A two-dimensional donor in a magnetic field: moment bounds

In effective atomic units H = ½(p + A)² − 1/r in the continuum plane, with A_φ = 5r and no spin. Enclose E, the lowest level that goes as e^(imφ) with m = −3.

Bounds are rounded outwards (lower ones down, upper ones up). Gaps and percentages come from the printed numbers.

The radial potential is 4.5/r² − 1/r − 15 + 12.5r². Without the charge, the lowest radial function is g = r³ exp(−2.5r²), at 5. Write E = 5 − b. Then b > 0, and dropping the r² term gives b ≤ 982/49.

The true radial function ψ is positive, so μⱼ = ∫rʲgψ dr are moments of a positive measure. Testing the equation against rʲg gives (b + 5j)μⱼ₊₁ = μⱼ + ½j(j + 6)μⱼ₋₁. From μ₀ = 1,
  μ₁ = 1/b
  μ₂ = (μ₁ + (7/2)μ₀)/(b + 5) = (2 + 7b)/[2b(5 + b)]
  μ₃ = (μ₂ + 8μ₁)/(b + 10) = (82 + 23b)/[2b(5 + b)(10 + b)]
  μ₄ = (μ₃ + (27/2)μ₂)/(b + 15) = (704 + 1990b + 189b²)/[4b(5 + b)(10 + b)(15 + b)]
  μ₅ = (μ₄ + 20μ₃)/(b + 20) = (49904 + 19070b + 1109b²)/[4b(5 + b)(10 + b)(15 + b)(20 + b)]
  μ₆ = (μ₅ + (55/2)μ₄)/(b + 25) = (874208 + 2265860b + 319568b² + 10395b³)/[8b(5 + b)(10 + b)(15 + b)(20 + b)(25 + b)]

So every Hankel determinant of the moments is positive. Each is cleared of positive factors here, and solved within the interval left so far.
  μ₀μ₂ − μ₁²: −10 + 7b² > 0, so b ≥ 1.1952.
  μ₁μ₃ − μ₂²: 780 + 110b − 472b² − 49b³ > 0, so b ≤ 1.3129.
  3×3, from μ₀ to μ₄: 64000 − 99000b − 139300b² + 47800b³ + 61830b⁴ + 10531b⁵ + 490b⁶ > 0, so b ≥ 1.2476.
  3×3, from μ₁ to μ₅: 536788000 + 347060000b − 242973400b² − 204439000b³ − 64571620b⁴ − 9380198b⁵ − 614721b⁶ − 14602b⁷ > 0, so b ≤ 1.2517.

To illustrate, take b a little off the final result. At b = 1.24, μ₁ to μ₄ are 0.806452, 0.690136, 0.635387 and 0.612822, and the matrix from μ₀ has pivots 1.00, 0.0398 and −0.020. At b = 1.26, μ₁ to μ₅ are 0.793651, 0.685887, 0.624786, 0.607888 and 0.616351, and the matrix from μ₁ has pivots 0.794, 0.0320 and −0.020. So both are excluded.

Exact root isolation continues this, with abs(b) taken at the last upper bound:
last moment | degree in b | b ≥ | b ≤ | gap/abs(b) | seconds
μ₂ | 2 | 1 | 21 | 16 | <0.001
μ₃ | 3 | 1.19 | 1.32 | 0.10 | <0.001
μ₄ | 6 | 1.247 | 1.313 | 0.053 | 0.003
μ₅ | 7 | 1.2476 | 1.2517 | 0.0033 | 0.004
μ₆ | 12 | 1.2496 | 1.2517 | 0.0017 | 0.006
μ₇ | 14 | 1.24969 | 1.24987 | 1.4e-4 | 0.008
μ₈ | 20 | 1.249785 | 1.249862 | 6.2e-5 | 0.02
μ₉ | 22 | 1.2497857 | 1.2497940 | 6.6e-6 | 0.02
μ₁₀ | 30 | 1.2497903 | 1.2497940 | 3.0e-6 | 0.03
μ₁₁ | 33 | 1.24979036 | 1.24979081 | 3.6e-7 | 0.04
So 3.75020919 ≤ E ≤ 3.75020964. First-order theory gives b ≈ √5·Γ(7/2)/Γ(4) ≈ 1.2385, which understates the binding by 0.90%.